Eight quantum particles joined as the complete multipartite graph K(2, 2, 4): bounds from springs

Eight distinguishable particles of mass 1, except that number 8 has mass 10, move in the two-dimensional continuum at zero total momentum. They are bonded along 13, 14, 15, 16, 17, 18, 23, 24, 25, 26, 27, 28, 35, 36, 37, 38, 45, 46, 47, 48, and H = Σpᵢ²/2mᵢ + Σ_bonds v(r), with ħ = 1. Bound the ground-state energy E for v = −1/r and v = r⁶.

Bounds are rounded outwards (lower ones down, upper ones up), and the constants in their formulas in the safe direction. Percentages come from the printed numbers.

If the kinetic energy is at least Σap², with each p conjugate to its bond, then E is at least the sum of the lowest levels e(a) of ap² + v. The naive split divides each particle's 1/2m equally among its bonds. Any springs kr²/2 on the bonds give a split that wastes nothing: if their ground state has ⟨r²⟩ = D on a bond, then a = kD²/2 and p = Σₗ⟨rₗ·r⟩pₗ/⟨r²⟩ (optimized Hall–Post). In the tables D, a and e are rounded down in turn, and sums count each bond of a row. For k = 1 the normal modes' z = ω² solve (z − 4)²(z − 6)²(z − 8)(5z² − 42z + 34) = 0, and are 0.908, 4, 4, 6, 6, 7.49, 8, so Σω = ΣD ≈ 15.42.
bonds | naive a | D | a
13, 14, 23, 24 | 1/12 + 1/12 = 1/6 | 0.76180 | 0.29016
15, 16, 17, 25, 26, 27, 35, 36, 37, 45, 46, 47 | 1/12 + 1/8 = 5/24 | 0.84282 | 0.35517
18, 28, 38, 48 | 1/12 + 1/80 = 23/240 | 0.56404 | 0.15907

For v = −1/r, scaling gives e(a) = −1/a. The best springs obey k ∝ 1/D^(3/2), solved by iteration (0.08 s) and rounded.
bond | naive e | e at k = 1 | tuned k | D | a | e
13 (×4) | −6.000 | −3.447 | 0.53 | 1.0392 | 0.2861 | −3.496
15 (×12) | −4.800 | −2.816 | 0.39 | 1.2753 | 0.3171 | −3.154
18 (×4) | −10.435 | −6.287 | 1 | 0.6774 | 0.2294 | −4.360
Summing over bonds gives E ≥ −123.340 (naive), −72.728 (k = 1) and −69.272 (tuned k). Parabolas α + 10.1 kr²/2 that touch v lie above it, so envelope theory gives Σα + Σω ≤ −51.892 + 10.882 × √10.1, and E ≤ −17.308. A Gaussian with variances sD has ⟨H⟩ ≤ 2.7204/s − 24.326/√s, so E ≤ −54.381 at s = 0.05. Write it as exp(−ρ²/4s). Any function of this hyperradius ρ sees at most −0.77726∇² − 86.039/ρ in 14 dimensions, the operator that reproduces those terms, so E ≤ −56.355.
Thus −69.272 ≤ E ≤ −56.355. Relative to the best upper bound, the three splits fall short by 119%, 29% and 23%, and the envelope misses by 69%. Tuning the springs closes 21% of the gap left at k = 1.

For v = r⁶, scaling gives e(a) ≥ 2.60938 a^(3/4). The best springs obey k ∝ D², solved by iteration (0.09 s) and rounded.
bond | naive e | e at k = 1 | tuned k | D | a | e
13 (×4) | 0.680 | 1.0316 | 0.88 | 0.80736 | 0.28680 | 1.0226
15 (×12) | 0.804 | 1.2005 | 1 | 0.86137 | 0.37097 | 1.2403
18 (×4) | 0.449 | 0.6572 | 0.59 | 0.65841 | 0.12788 | 0.5580
Summing over bonds gives E ≥ 14.164 (naive), 21.1612 (k = 1) and 21.2060 (tuned k). Parabolas α + 2.11 kr²/2 that touch v lie below it, so envelope theory gives Σα + Σω ≥ −7.139 + 14.732 × √2.11, and E ≥ 14.260. A Gaussian with variances sD has ⟨H⟩ ≤ 3.6831/s + 523.98 s³, so E ≤ 22.321 at s = 0.22. Functions of its hyperradius see at most −1.0524∇² + 0.12996 ρ⁶ in 14 dimensions, so E ≤ 21.990.
Thus 21.2060 ≤ E ≤ 21.990. Relative to the best upper bound, the three splits fall short by 36%, 3.8% and 3.6%, and the envelope misses by 35%. Tuning the springs closes 5% of the gap left at k = 1.